Rydberg blockade on an 11-site patch of the maple-leaf lattice, at detuning Δ = 0

11 atoms sit on a triangular grid of spacing 1 (dots are empty):
   1   2   .
 3   4   .   .
   5   6   7
 8   9  10  11
A radius of 1.3 blockades 19 pairs: 1–2, 1–3, 1–4, 2–4, 3–4, 3–5, 4–5, 4–6, 5–6, 5–8, 5–9, 6–7, 6–9, 6–10, 7–10, 7–11, 8–9, 9–10, 10–11. No such pair may be doubly excited. In units of half the Rabi frequency, H = −Σ σˣᵢ − Δk on the allowed configurations, where k counts excited atoms and Δ = 0. Bound the lowest energy E₀.

Bounds, including those on Hψ/ψ, ⟨k⟩ and the cliques' levels, are rounded outwards (lower ones down, upper ones up). Widths come from the printed bounds.

Keeping the blockade only inside the cliques {1,2,4}, {3}, {5,8,9}, {6}, {7,10,11} enlarges the space, which can only lower the energy. Each clique is then a superatom whose drive grows as √size, with lowest level −√3 > −1.733 and −√1 = −1, so E₀ ≥ −3×1.733 − 2×1 = −7.199.

Off-diagonal elements are ≤ 0, so E₀ ≥ min Hψ/ψ for any ψ > 0 (Barta). The N(k) configurations with k excitations leave at most F(k) atoms free to be excited. Take ψ = 0.67ᵏ. Then Hψ/ψ (last column) is lowest for an excited set that leaves the most free:
k | N | such a set | its free atoms | F | −k/0.67 − 0.67F ≥
0 | 1 | {} | {1…11} | 11 | −7.37
1 | 11 | {2} | {3,5…11} | 8 | −6.86
2 | 36 | {2,3} | {6…11} | 6 | −7.01
3 | 39 | {2,3,8} | {6,7,10,11} | 4 | −7.16
4 | 10 | {2,3,6,8} | {11} | 1 | −6.65
5 | 1 | {2,3,6,8,11} | {} | 0 | −7.47
So this ψ gives E₀ ≥ −7.47. From above, ψ = 0.55ᵏ weights the rows by N×0.3025ᵏ ≈ 1, 3.33, 3.29, 1.08, 0.0837, 0.00253. The unrounded weights give ⟨k⟩ ≥ 1.536, so E₀ ≤ −(2/0.55)⟨k⟩ ≤ −5.58.

Now let ψ be any function of k. Barta gives E₀ ≥ −7 if every ratio r(k) = ψ(k+1)/ψ(k) has F(k)r(k) ≤ 7 − k/r(k−1). Rounding each down:
  r(0) = 7/11 → 0.636
  r(1) = (7 − 1/0.636)/8 → 0.678
  r(2) = (7 − 2/0.678)/6 → 0.675
  r(3) = (7 − 3/0.675)/4 → 0.638
  r(4) = (7 − 4/0.638)/1 → 0.73
and finally 7 − 5/0.73 ≈ 0.15 ≥ 0. This is a tridiagonal eigenproblem with squared off-diagonals (k+1)F(k) = 11, 16, 18, 16, 5. Rayleigh's upper bound replaces F(k) by its mean (k+1)N(k+1)/N(k), giving 11, 2²×36/11 ≈ 13.1, 3²×39/36 ≈ 9.75, 4²×10/39 ≈ 4.10, 5²×1/10 ≈ 2.50.

Or each excited atom brings its own factor:
atoms | neighbours | factor | true occupation ≈
2 | 2: {1,4} | 0.8 | 0.34
8 | 8: {5,9} | 0.74 | 0.32
11 | 11: {7,10} | 0.74 | 0.28
1 | 1: {2,3,4} | 0.46 | 0.08
3 | 3: {1,4,5} | 0.8 | 0.30
7 | 7: {6,10,11} | 0.49 | 0.11
9 | 9: {5,6,8,10} | 0.49 | 0.09
10 | 10: {6,7,9,11} | 0.46 | 0.07
4 | 4: {1,2,3,5,6} | 0.4 | 0.04
5 | 5: {3,4,6,8,9} | 0.46 | 0.04
6 | 6: {4,5,7,9,10} | 0.74 | 0.18
Of the 98 configurations, none is worse than the first of these three:
  {4,7,9} excited, none free: −1/0.4 − 2/0.49 ≥ −6.582
  {2,3,7,9} excited, none free: −2/0.8 − 2/0.49 ≥ −6.582
  none excited, all free: −3×0.46 − 2×0.8 − 0.4 − 3×0.74 − 2×0.49 ≥ −6.580
So E₀ ≥ −6.582, against −7.47 with one factor.

Barta's and Rayleigh's bounds, each optimized separately, with parameters counted after symmetry and widths relative to the 5.7953 that driving provably gains:
  ψ(k), from the two tridiagonal eigenvalues (5 parameters): [−6.9961, −5.6107], 24%
  a factor per excited atom (11 parameters): [−6.5670, −5.7725], 14%
  × a function of k (15 parameters): [−6.2474, −5.7801], 8.1%
  × a factor per free atom (23 parameters): [−5.8564, −5.7944], 1.1%
  × pair factors at distance 2 in the blockade graph (37 parameters): [−5.8264, −5.7948], 0.55%
  eigenvector (all 98 configurations): [−5.7954, −5.7953]

Elsewhere ψ(k) gives [−2.39, −2.25] at Δ = −4, [−13.07, −11.22] at Δ = 2 and [−100.26, −100.12] at Δ = 20. For large Δ the ends approach −5Δ − 5/Δ and −5Δ − 2.50/Δ.